Choosing N-representability conditions beyond P, Q and G: 8 electrons in 9 orbitals of CuC⁻ at 2.95 Å

CuC⁻, with its nuclei 2.95 Å apart along z. We keep 8 electrons in 9 localized ROHF/def2-SVP orbitals of the triplet, and freeze the other 28. Filled in the mean field: 1 = s(C), 2 = dxz(Cu), 3 = σ(Cu–C). Half filled: 4 = px(C), 5 = py(C). Empty: 6 = σ*(Cu–C), 7 = outer σ(Cu–C), 8 = outer px(C), 9 = outer py(C). Outer orbitals lie beyond the valence shells.

H = Σ h_pq E_pq + ½ Σ (pq|rs)(E_pq E_rs − δ_qr E_ps), where E_pq = a_p†a_q + b_p†b_q, and a and b annihilate up and down electrons. Our bounds are for this finite model, defined by these rounded integrals, with h_pq = h_qp, (pq|rs) = (qp|rs) = (rs|pq) and all others zero. Repulsion integrals under 10 were replaced by their mean field. All energies are in millihartree.
h11 = −2762, h22 = −2595, h33 = −1683, h44 = −2432, h55 = −2432, h66 = −2394, h77 = −1529, h88 = −1605, h99 = −1600, h13 = −86, h16 = 94, h17 = 277, h24 = 14, h28 = 23, h36 = 313, h37 = −298, h48 = 397, h59 = 399, h67 = 25
(11|11) = 559, (11|22) = 176, (11|33) = 206, (11|44) = 540, (11|55) = 540, (11|66) = 513, (11|77) = 329, (11|88) = 437, (11|99) = 440, (22|22) = 1016, (22|33) = 310, (22|44) = 176, (22|55) = 176, (22|66) = 216, (22|77) = 239, (22|88) = 193, (22|99) = 188, (33|33) = 231, (33|44) = 204, (33|55) = 204, (33|66) = 223, (33|77) = 209, (33|88) = 200, (33|99) = 199, (44|44) = 564, (44|55) = 507, (44|66) = 483, (44|77) = 322, (44|88) = 455, (44|99) = 421, (55|55) = 564, (55|66) = 483, (55|77) = 323, (55|88) = 418, (55|99) = 458, (66|66) = 516, (66|77) = 316, (66|88) = 402, (66|99) = 404, (77|77) = 256, (77|88) = 289, (77|99) = 290, (88|88) = 397, (88|99) = 365, (99|99) = 402
(13|13) = 13, (14|14) = 111, (15|15) = 111, (16|16) = 101, (17|17) = 46, (18|18) = 28, (19|19) = 29, (36|36) = 52, (37|37) = 27, (45|45) = 28, (46|46) = 26, (47|47) = 20, (48|48) = 104, (49|49) = 11, (56|56) = 26, (57|57) = 20, (58|58) = 11, (59|59) = 105, (67|67) = 14, (68|68) = 11, (69|69) = 11, (78|78) = 38, (79|79) = 38, (89|89) = 17
(11|16) = 13, (11|17) = −103, (11|36) = −122, (11|37) = 40, (11|48) = −139, (11|59) = −140, (22|16) = −30, (22|24) = −17, (22|28) = −23, (22|36) = 55, (22|37) = 54, (33|16) = −24, (33|37) = 30, (33|48) = −13, (33|59) = −14, (44|13) = 13, (44|17) = −99, (44|36) = −112, (44|37) = 40, (44|48) = −144, (44|59) = −128, (55|13) = 13, (55|17) = −99, (55|36) = −112, (55|37) = 40, (55|48) = −128, (55|59) = −144, (66|13) = 15, (66|16) = −11, (66|17) = −90, (66|36) = −114, (66|37) = 40, (66|48) = −127, (66|59) = −127, (77|17) = −38, (77|36) = −45, (77|37) = 39, (77|48) = −53, (77|59) = −54, (88|13) = 11, (88|17) = −72, (88|36) = −81, (88|37) = 38, (88|48) = −103, (88|59) = −96, (99|13) = 11, (99|17) = −73, (99|36) = −83, (99|37) = 38, (99|48) = −97, (99|59) = −105
(13|16) = −35, (14|18) = −32, (14|47) = −24, (14|78) = 58, (15|19) = −32, (15|57) = −24, (15|79) = 58, (16|67) = −13, (17|36) = 28, (17|48) = 63, (17|59) = 63, (18|47) = 23, (18|78) = −12, (19|57) = 23, (19|79) = −12, (34|46) = −10, (35|56) = −10, (36|37) = −10, (36|48) = 38, (36|59) = 39, (45|89) = 19, (46|68) = −10, (48|59) = 82, (49|58) = 11, (56|69) = −10

How cheaply can we bound the energy E of the lowest triplet to within 1? The variational 2-RDM (two-electron reduced density matrix) lower bound, or bootstrap, is a semidefinite program. Its unknowns are the one- and two-body moments (expectation values), and it minimizes ⟨H⟩ under conditions that the true state meets. The moments that it finds, the minimizer, need not be those of any state. They can be taken real, and averaged over spin rotations and the changes of orbitals' signs that leave H unchanged. For an open shell, averaging over rotations makes the program smaller but the bound weaker. We start with the sum rules ⟨N⟩ = 8, ⟨E_pq N⟩ = 8⟨E_pq⟩ and ⟨S²⟩ = 2, and with ⟨O†O⟩ ≥ 0 for every O that removes two electrons (the P condition), adds two (Q) or moves one (G). At each step we try further conditions, going on to larger ones, up to a limit, if none gains much. We shortlist them by their results, and from that list keep the cheapest that meets the target, or else the cheapest that gains at least two thirds as much as the best.

For orbital 1, say, α1 = a1†a1, β1 = b1†b1, α1′ = 1 − α1, n1 = E11, m1 = 2 − n1, q1 = n1 − 1, S1 is its spin, and z1 and s1 project on zero and single occupation. A configuration lists the number of electrons in each orbital. The upper bound comes from a trial state, here the lowest triplet eigenvector, at −10516.47. Its main configurations, with their weights rounded down, are 222110000 80.0%, 221111000 12.6%, 220112000 2.1%, 121111100 0.98%, 022112000 0.85%, 221101001 0.58%. Numbers are computed in floating point unless they are called proved. Proved bounds are rounded outwards. Unproved energies and gains can be off by 1 in their last digit, as we round them so that they add up. Working uses the printed numbers, an expectation value given without working uses the unrounded moments, and a 0 may be a small number rounded.

Step 1. P, Q and G give −10539.71, which leaves a gap of 23.24. We show a few of the moments, rounded, in units of 10⁻³. We mostly pick ones that differ a lot from the trial state's, or that a test below depends on.
moment | meaning | trial state | minimizer
m1 | holes in s(C) | 45 | 82
z1 | s(C) empty | 11 | 36
m1m3 | holes in s(C) times holes in σ(Cu–C) | 15 | 71
m1n6 | holes in s(C) times electrons in σ*(Cu–C) | 52 | 130
S1·S4 | spin correlation of s(C) and px(C) | 3 | 15
E61² | a pair from s(C) to σ*(Cu–C) | −166 | −289
E71E84 | electrons from s(C) to outer σ(Cu–C) and from px(C) to outer px(C) | −60 | −99
Against the trial state, the minimizer changes the terms of H that move no electrons by +19.6. Among the others, it saves most on moving a pair from s(C) to σ*(Cu–C) (−12.5), then two electrons from s(C) and px(C) to outer σ(Cu–C) and outer px(C) (−5.8), then two electrons from s(C) and py(C) to outer σ(Cu–C) and outer py(C) (−5.7).

Erdahl's T1 condition is ⟨O†O + OO†⟩ ≥ 0 for any sum O of products of three annihilators. The three-body terms cancel. T2 is like T1, but for products of a creator followed by two annihilators. The negative eigenvalues of the whole T1 matrix, over spin orbitals, add up to −418 in those units, with most weight on products of the orbitals 167 (8%), 146 (6%), 156 (6%) and 168 (4%). Those of T2 add up to −1719, led by 3†16 (4%), 1†14 (3%), 1†15 (3%) and 1†17 (2%).

To find the numbered tests, we scan thousands of simple inequalities at the minimizer, and pick a few that it breaks, favouring short ones with a large estimated gain.

(1) The spin of px(C) can couple to s(C) only while that holds one electron, and S1·S4 is −¾ in a singlet and ¼ in a triplet. So S1·S4 ≤ ¼ s1.
⟨¼ s1 − S1·S4⟩ = ¼(11) − 15 = −12.25, which is impossible. The trial state gives 2.7. Mixing in 12.25/14.95 ≈ 82% of the trial state would repair it, so alone it can close at most that much of the gap.

(2) X = β1′ + β4 − α1′ takes integer values, so X(X − 1) ≥ 0.
⟨½X(X − 1)⟩ = ⟨α1′ − α1′β1′ − α1′β4 + β1′β4⟩ = 41 − 36 − 26 + 17 = −4, which is impossible. The trial state gives 9.4. So alone it can close at most 4/13.4 ≈ 30% of the gap.

T2′ extends T2 by letting each of its two squares add its own single annihilators, on any of the same orbitals, to O. Braces limit O to some orbitals. Three sets in braces give the orbitals for each of O's three factors. Doublet or quartet limits O to that spin. We can ask that a few orbitals have a positive reduced density matrix, with only the electron numbers and spins that the other orbitals can complete. Its higher moments are new unknowns, shared with any other condition on those orbitals. Occupation probabilities are only the diagonal of a density matrix: each pattern of up and down electrons on the orbitals gets a nonnegative probability. Three-positivity is ⟨O†O⟩ ≥ 0 for every O with terms of degree one and three, with the three-body moments as new unknowns. The stability condition is ⟨[O†, [H, O]]⟩ ≥ 0 for every combination O of the E_pq, which keeps N and S and so can't lower the energy.
A condition's cost is its number of Lagrange multipliers: one for an equation or inequality, and r(r + 1)/2 for each spin block with r rows, which makes 10044 for P, Q and G. Its least eigenvalue is that of its matrix at the current minimizer, in the moments' units, with a row for each distinct product of operators. Its gain is the rise in the bound when we add it and solve again. A density matrix has a row for each allowed state. Higher moments are chosen to make the least eigenvalue as large as possible, even where kept conditions share them.
To search for good orbitals for a type of condition, we estimate the gains of many choices, solve with up to three of the most promising, and list the best. Other candidates may just take the orbitals of a numbered test. In all we solve with 17 conditions, and list 11.
condition | cost | least eigenvalue | gain
(1) alone | 1 | – | 1.45
(2) alone | 1 | – | 0.31
density matrix of {1,4} | 15 | −5.9 | 1.45
occupation probabilities of {1,4,5} | 36 | −0.27 | 0.37
(2) for every choice of orbitals | 72 | – | 0.37
T1 on {1,7}{3,6}{3,4,6,7,8} | 543 | −14 | 2.52
T2′ on {1,5,7} | 606 | −18 | 2.00
quartet T2 on {1,4,7,8}†{1,6,7,8}{3,6,7,8} | 820 | −5.2 | 0.86
density matrix of {1,5,7,9} | 944 | −0.48 | 4.51
three-positivity on {1,4,5} | 1094 | −8.4 | 2.10
stability condition | 3321 | – | 0.00
Nothing comes from the stability condition, since P, Q and G are the same in any orbitals, so that no rotation of the minimizer can lower its energy. We keep the density matrix of {1,5,7,9}, and the gap falls to 18.73.

Step 2.
moment | meaning | trial state | minimizer
m1 | holes in s(C) | 45 | 73
z1 | s(C) empty | 11 | 27
m1m3 | holes in s(C) times holes in σ(Cu–C) | 15 | 66
S1·S4 | spin correlation of s(C) and px(C) | 3 | 13
E61² | a pair from s(C) to σ*(Cu–C) | −166 | −247

The negative eigenvalues of T1 add up to −354, led by 167 (8%), 168 (5%), 146 (5%) and 156 (5%). Those of T2 add up to −1455, led by 3†16 (4%), 1†14 (3%), 1†16 (3%) and 1†13 (2%).

(3) While s(C) holds one electron, the other orbitals have spin ½ or 3/2, to make 1 in all. Then S1·S = ½(S² + S1² − (S − S1)²) is 1 or −½. So S1·S ≤ s1.
⟨S1·S⟩ = ⟨¾ s1 + S1·S2 + S1·S3 + S1·S4 + S1·S5 + S1·S6 + S1·S7 + S1·S8 + S1·S9⟩ = ¾(19) + 0 + 2 + 13 + 1 + 7 + (−6) + 0 + 1 ≈ 32
⟨s1 − S1·S⟩ = 19 − 32 = −13, which is impossible. The trial state gives 8.5. So alone it can close at most 13/21.5 ≈ 60% of the gap.

(4) W = S1·S7 − 2 S1·S4 vanishes unless s(C) has an unpaired electron. If only orbital 7 has one too, W ≥ −¾, and if only 4 has, W ≥ −½. If both have, W is −¼ in the quartet and ¼ ± ½√7 in the doublets. So, rounding down, W ≥ −(9/8) s1.
⟨(9/8) s1 + S1·S7 − 2 S1·S4⟩ = (9/8)(19) + (−6) − 2(13) ≈ −10.6, which is impossible. The trial state gives 11.4. So alone it can close at most 10.6/22 ≈ 48% of the gap.

We solve with 20 conditions, and list 12. From a long list like this one we also drop some at random, but never the best of all.
condition | cost | least eigenvalue | gain
(3) alone | 1 | – | 0.42
(4) alone | 1 | – | 0.53
(3) for every choice of orbitals | 9 | – | 0.42
density matrix of {1,4,7} | 105 | −1.2 | 1.50
T1 on {3,6}{1,5,7}{3,5,6,7} | 451 | −9.4 | 1.52
T2′ on {1,4,7} | 606 | −12 | 1.24
T1 on {1,3,4,6,7} | 875 | −12 | 2.70
density matrix of {1,4,7,8} | 944 | −0.36 | 3.58
quartet T2 on {1,3,4,7,8}†{1,6,7,8}{3,6,7,8} | 1275 | −4.3 | 0.94
T1 on {1,3,4,6,7,8} | 2695 | −12 | 4.23
T2′ on {1,7}†{3,4,6,7}{1,3,6,7,8} | 3181 | −16 | 3.51
T1 on {3,4,6,7}{1,3,4,6,7}{1,4,5,6,7,8} | 4381 | −12 | 4.18
We keep the density matrix of {1,4,7,8}, and the gap falls to 15.15.

Step 3.
moment | meaning | trial state | minimizer
m3 | holes in σ(Cu–C) | 202 | 241
m1m3 | holes in s(C) times holes in σ(Cu–C) | 15 | 55
m1n6 | holes in s(C) times electrons in σ*(Cu–C) | 52 | 84
m1n7 | holes in s(C) times electrons in outer σ(Cu–C) | 24 | 49
E84E95 | electrons from px(C) to outer px(C) and from py(C) to outer py(C) | −43 | −76

The negative eigenvalues of T1 add up to −292, led by 167 (9%), 169 (5%), 168 (5%) and 117 (4%). Those of T2 add up to −1134, led by 3†16 (3%), 1†16 (3%), 1†13 (3%) and 6†17 (2%).

(5) This tests the amplitude for moving an electron from σ(Cu–C) to σ*(Cu–C) with the T1 operators u = a1b6a7, v = b1a6a7, w = a1b3a7 and x = b1a3a7, writing (u,v) for ⟨u†v + vu†⟩.
(u,u) = ⟨α1β6α7 + α1′β6′α7′⟩ = ⟨α1′ − α1′β6 − α1′α7 + β6α7⟩ = 31 − 23 − 14 + 10 = 4
(v,v) = ⟨β1α6α7 + β1′α6′α7′⟩ = ⟨β1′ − β1′α6 − β1′α7 + α6α7⟩ = 31 − 23 − 10 + 4 = 2
(w,w) = ⟨α1β3α7 + α1′β3′α7′⟩ = ⟨α7 + α1′β3′ − α1′α7 − β3′α7⟩ = 18 + 14 − 14 − 13 = 5
(x,x) = ⟨β1α3α7 + β1′α3′α7′⟩ = ⟨α7 + β1′α3′ − β1′α7 − α3′α7⟩ = 18 + 14 − 10 − 12 = 10
(u,v) = ⟨−a1†b6†b1a6⟩ = 4
(u,w) = ⟨−b6†b3α1′ + b6†b3α7⟩ = −(−4) + (−2) = 2
(u,x) = ⟨−a1†b6†b1a3⟩ = −2
(v,w) = ⟨−a6†b1†b3a1⟩ = −2
(v,x) = ⟨−a6†a3β1′ + a6†a3α7⟩ = −(−4) + 1 = 5
(w,x) = ⟨−a1†b3†b1a3⟩ = 0
For O = 2u − 2v − w + x, (O,O) = 4(4) + 4(2) + 5 + 10 − 8(4) − 4(2) + 4(−2) + 4(−2) − 4(5) − 2(0) = −37, which is impossible. The trial state gives 35.

We solve with 10 conditions, and list 7.
condition | cost | least eigenvalue | gain
occupation probabilities of {1,6,7} | 36 | 0.11 | 0.00
density matrix of {1,3,6,7} | 944 | −0.35 | 5.84
three-positivity on {1,3,6} | 1094 | −12 | 1.64
T1 on {1,3,4,6,7,8} | 2695 | −9.8 | 3.05
T2′ on {1,3,6,7} | 2928 | −21 | 3.73
stability condition | 3321 | – | 0.00
quartet T2 on {1,3,5,6,7,9} | 4095 | −5.1 | 1.09
We keep the density matrix of {1,3,6,7}, and the gap falls to 9.31.

Step 4. The unit is now 10⁻⁴.
moment | meaning | trial state | minimizer
m2 | holes in dxz(Cu) | 1 | 75
m1m2 | holes in s(C) times holes in dxz(Cu) | 0 | 140
q4q5 | excess electrons in px(C) times excess electrons in py(C) | 19 | −174
E63 | an electron from σ(Cu–C) to σ*(Cu–C) | −2460 | −2410
E84E95 | electrons from px(C) to outer px(C) and from py(C) to outer py(C) | −426 | −737
Against the trial state, the minimizer changes the terms of H that move no electrons by +13.6. Among the others, it saves most on moving two electrons from px(C) and py(C) to outer px(C) and outer py(C) (−4.4), then an electron from σ(Cu–C) to σ*(Cu–C) (−2.5), then an electron from px(C) to outer px(C) (−2.2).

The negative eigenvalues of T1 add up to −1346, led by 238 (6%), 239 (6%), 146 (5%) and 456 (5%). Those of T2 add up to −5270, led by 1†27 (3%), 1†28 (2%), 1†29 (2%) and 8†45 (2%).

We solve with 16 conditions, and list 12.
condition | cost | least eigenvalue | gain
T1 on {2,3,4,6,8} | 875 | −23 | 0.13
density matrix of {4,5,8,9} | 944 | −1.1 | 1.11
stability condition | 3321 | – | 0.00
T1 on {3,6}{1,2,4,5}{4,5,6,7,8,9} | 4311 | −36 | 0.57
T1 on {2,3,4,5,6,8,9} | 6958 | −35 | 0.42
T1 on {3,4,6,9}{1,4,5,8,9}{1,2,3,4,5,6,9} | 10371 | −38 | 0.63
quartet T2 on {1,2,3,4,6,7,8} | 10878 | −16 | 0.20
T1 on {1,2,3,4,5,6,8,9} | 15792 | −41 | 0.83
T1 on {3,4,5,6,8}{1,2,3,5,6,9}{1,3,4,5,6,7,9} | 22861 | −60 | 1.29
T2′ on {4,5,6,7,8,9}†{4,5,8,9}{3,4,5,6,8,9} | 24891 | −37 | 1.14
all of T1 | 32490 | −63 | 1.99
T2 on {1,3,4,5,6,7,8,9}†{1,3,4,6,9}{1,3,5,6,8} | 65584 | −60 | 1.32
We keep all of T1, and the gap falls to 7.32.

Step 5.
moment | meaning | trial state | minimizer
m3 | holes in σ(Cu–C) | 2016 | 2301
n6 | electrons in σ*(Cu–C) | 2175 | 2410
S5·S9 | spin correlation of py(C) and outer py(C) | 0 | −34
E84 | an electron from px(C) to outer px(C) | 421 | 468
E84E95 | electrons from px(C) to outer px(C) and from py(C) to outer py(C) | −426 | −732

The negative eigenvalues of T2 add up to −1769, led by 1†27 (4%), 1†29 (3%), 1†28 (3%) and 1†14 (2%).

condition | cost | least eigenvalue | gain
three-positivity on {3,4,5,8,9} | 21330 | −15 | 0.89
quartet T2 | 52650 | −15 | 0.32
T2 on {1,3,4,5,6,7,8,9}†{1,3,4,6,9}{1,3,5,6,8} | 65584 | −25 | 0.34
We keep three-positivity on {3,4,5,8,9}, and the gap falls to 6.43.

Step 6.
moment | meaning | trial state | minimizer
m2 | holes in dxz(Cu) | 1 | 50
m3 | holes in σ(Cu–C) | 2016 | 2233
n6 | electrons in σ*(Cu–C) | 2175 | 2377
E81E74 | electrons from s(C) to outer px(C) and from px(C) to outer σ(Cu–C) | 39 | −142
E84E95 | electrons from px(C) to outer px(C) and from py(C) to outer py(C) | −426 | −571

The negative eigenvalues of T2 add up to −1182, led by 1†27 (6%), 1†14 (3%), 1†15 (3%) and 1†28 (3%).

We solve with 8 conditions, and list 5.
condition | cost | least eigenvalue | gain
occupation probabilities of {1,2,3} | 36 | 0 | 0.00
density matrix of {1,3,4,7} | 944 | −0.38 | 0.35
three-positivity on {1,3,4,7} | 5732 | −5.5 | 0.07
T2′ on {1,3,5,6,7,9} | 30201 | −31 | 0.46
T2 on {1,3,4,5,6,7,8,9}†{1,3,4,6,9}{1,3,5,6,8} | 65584 | −24 | 0.22
We keep the density matrix of {1,3,4,7}, and the gap falls to 6.08.

In one more step we solve with 6 conditions, but the one that we would keep narrows the gap by only 6%. We stop without it.

These six additions cost 57596, and fall short of the target. Leaving out each addition in turn would lose 2.22, 1.66, 1.44, 1.53, 0.82 and 0.35. For comparison, P, Q and G would leave 14.69 with all of T1 at a cost of 32490, or 2.13 with all of T2′ at a cost of 332028.

For the member of the multiplet with Sz = S, which S₊ annihilates, instead of the average over rotations, P, Q and G alone would cost 29151 and leave an energy gap of 11.32.

For the conditions that we kept, the Lagrange multipliers write H as a constant plus terms with nonnegative expectation values (a sum-of-squares certificate, too long to print). Rounding them and the trial state, checking in exact arithmetic and rounding the result outwards proves −10522.56 ≤ E ≤ −10516.47.
Evaluating the certificate in the trial state shows where the remaining gap is, rounded so as to add up: 0.15 in P, 0.05 in Q, 1.77 in G, 0.64 in the density matrix of {1,5,7,9}, 0.29 in the density matrix of {1,4,7,8}, 0.49 in the density matrix of {1,3,6,7}, 1.36 in all of T1, 0.90 in three-positivity on {3,4,5,8,9} and 0.43 in the density matrix of {1,3,4,7}.